Is there a gap in a qubit chain with the moves 0001 ↔ 0010 and 1101 ↔ 1110?

Each site of an infinite chain has the states |0⟩, |1⟩, and H = Σhᵢ, where hᵢ acts on 4 consecutive sites as P₁ + P₂ + 2P₃, with orthogonal projectors on
P₁: 3|0001⟩ − |0010⟩
P₂: |1101⟩ − 2|1110⟩
P₃: the span of |1000⟩, |1001⟩, |1111⟩
Bound Δ, the infimum of the positive spectrum over all finite defects and domain walls between zero-energy states.

All bounds are rounded outwards (lower ones down, upper ones up). The percentage width comes from the printed bounds, as does the percentage after “at least”, which is rounded down.

The moves conserve the count N(1). Up to period 3, the repeating patterns on which no term acts are 0 and 01.

Upper bounds. H maps a finite defect in such patterns only to other shapes and positions of it, and any positive level among these is at least Δ (z is the Bloch phase per step, tried at ±1). A search of hundreds of defects for low levels gave these examples:
- …1010 0011 000… and …1010 0101 000… form a closed class, which stays in place. On it 10H = [[49,−3], [−3,41]]. Here the lowest level is 4.
- …000 1 000… only hops, in steps of 1. On it 10H = 30 − 3z − 3z⁻¹. At z = 1 this is 12/5.
- …1010 000… cannot move. On it H = 2.
- …0101 1010… reaches more than 1000 shapes. Keeping 3, 10, 40, 200, 1000 of them, always adding the narrowest neighbour (widths up to 6, 12, 18, 24, 30), and minimizing ⟨H²⟩/⟨H⟩, which ignores zero modes, gives Δ ≤ 0.1418, 0.1415, 0.1415, 0.1415, 0.1415.

On 5 sites, h₁+h₂ splits the strings on which it acts into connected classes:
00001 00010 00100: [[9,−3,0], [−3,10,−3], [0,−3,1]]/10, eigenvalues 0, 7/10, 13/10
00011 00101 (and 2 more with this spectrum): [[9,−3], [−3,1]]/10, eigenvalues 0, 1
01000 (and 6 more with this spectrum): 2
10001 10010: [[29,−3], [−3,21]]/10, eigenvalues 2, 3
11011 11101 11110: [[1,−2,0], [−2,5,−2], [0,−2,14]]/5, characteristic polynomial 25x³ − 100x² + 81x − 2, eigenvalues 0.0255, 1.09, 2.89
11111: 4

On 7 sites, h₁+h₂+h₃+h₄ has these lowest classes:
0001101 0001110 0010101 0010110: [[11,−4,−3,0], [−4,17,0,−3], [−3,0,1,0], [0,−3,0,1]]/10, characteristic polynomial x(x − 1)(10x² − 20x + 1), eigenvalues 0, (10 − 3√10)/10, 1, (10 + 3√10)/10
0001111 0010111: [[29,−3], [−3,1]]/10, characteristic polynomial 5x² − 15x + 1, eigenvalues (15 − √205)/10, (15 + √205)/10
0011011 0011101 0011110 (and 2 more with this spectrum): [[1,−2,0], [−2,5,−2], [0,−2,14]]/5, characteristic polynomial 25x³ − 100x² + 81x − 2, eigenvalues 0.0255, 1.09, 2.89
0110111 0111011 0111101 0111110: [[1,−2,0,0], [−2,5,−2,0], [0,−2,15,−2], [0,0,−2,24]]/5, characteristic polynomial 125x⁴ − 1125x³ + 2935x² − 2075x + 52, eigenvalues 0.0260, 1.09, 2.99, 4.89
1101100 1110100 1111000: [[1,−2,0], [−2,5,−2], [0,−2,24]]/5, characteristic polynomial 25x³ − 150x² + 141x − 4, eigenvalues 0.0293, 1.13, 4.84
1101101 1101110 1110101 1110110 1111001 1111010 1111100: [[2,−2,−2,0,0,0,0], [−2,5,0,−2,0,0,0], [−2,0,5,0,−2,0,0], [0,−2,0,5,0,−2,0], [0,0,−2,0,24,0,0], [0,0,0,−2,0,15,−2], [0,0,0,0,0,−2,24]]/5, eigenvalues 0.0286, 0.647, 1.12, 1.48, …

Lower bounds. Let εₘ be the least nonzero level of m consecutive terms with open ends. Terms more than 3 apart commute, so their products are ≥ 0, and ‖h‖ ≤ 2. Squaring the block and adding its translates, as Knabe did, then gives Δ ≥ (mεₘ − 3² × 2)/(m − 3), which no length below makes positive. More flexibly, a semidefinite program makes Σᵢⱼhᵢhⱼ/(m − |i − j|) − γΣhᵢ/m + Y⊗1 − 1⊗Y ≥ 0 on the block, where Y acts on the excited states of m − 1 terms, within each class of strings that they connect. Over all translates Y cancels and only distant products are missing, so H² ≥ γH and Δ ≥ γ.
m | largest matrix | εₘ ≥ | in the class of | unknowns in Y | γ | seconds
4 | 7 | 0.0254 | 0011011 | 79 | fails (≈ −0.38) | 0.09
5 | 12 | 0.00347 | 00011011 | 234 | 0.0512 | 0.6
6 | 22 | 0.00347 | 000110110 | 696 | 0.0768 | 1
7 | 40 | 0.00786 | 0001101101 | 2148 | 0.112 | 5
8 | 75 | 0.00792 | 00011011001 | 7074 | 0.1334 | 84
9 | 140 | 0.0136 | 000110101100 | – | not run | 0.5

What mattered at m = 6. Each version of that inequality is limited by a worst block state (uncertified), whose products at distance 0, 1, … add up to about the best γ, in units of its energy. With Y = 0 it has 52, ≈0, ≈0, 47, 1, ≈0% of its energy on successive terms, whereas Y forces equal shares.
version | % of its energy in the leading parts of h | products by distance | γ
Y = 0 | P₁: 52, P₂: 34, P₃: 14 | 1.142, −0.051, ≈0, −2.095, 0.034, ≈0 | none
no products beyond distance 3 | P₂: 83, P₃: 17, the rest: <1 | 1.1706, −0.7801, −0.5492, 0.1871 | 0.0283
full | P₂: 83, P₃: 17, the rest: <1 | 1.1702, −0.8019, −0.5590, 0.2352, 0.0276, 0.0048 | 0.0768

So 0.1334 ≤ Δ ≤ 0.1415, a width of 5.7% of the upper bound. The level ε₉ ≤ 0.0137, with 18, ≈0, ≈0, 68, ≈0, 14, ≈0, ≈0, ≈0% of its energy on successive terms (averaged over its degenerate states), lies at least 89% below Δ: the ends put it inside the bulk gap.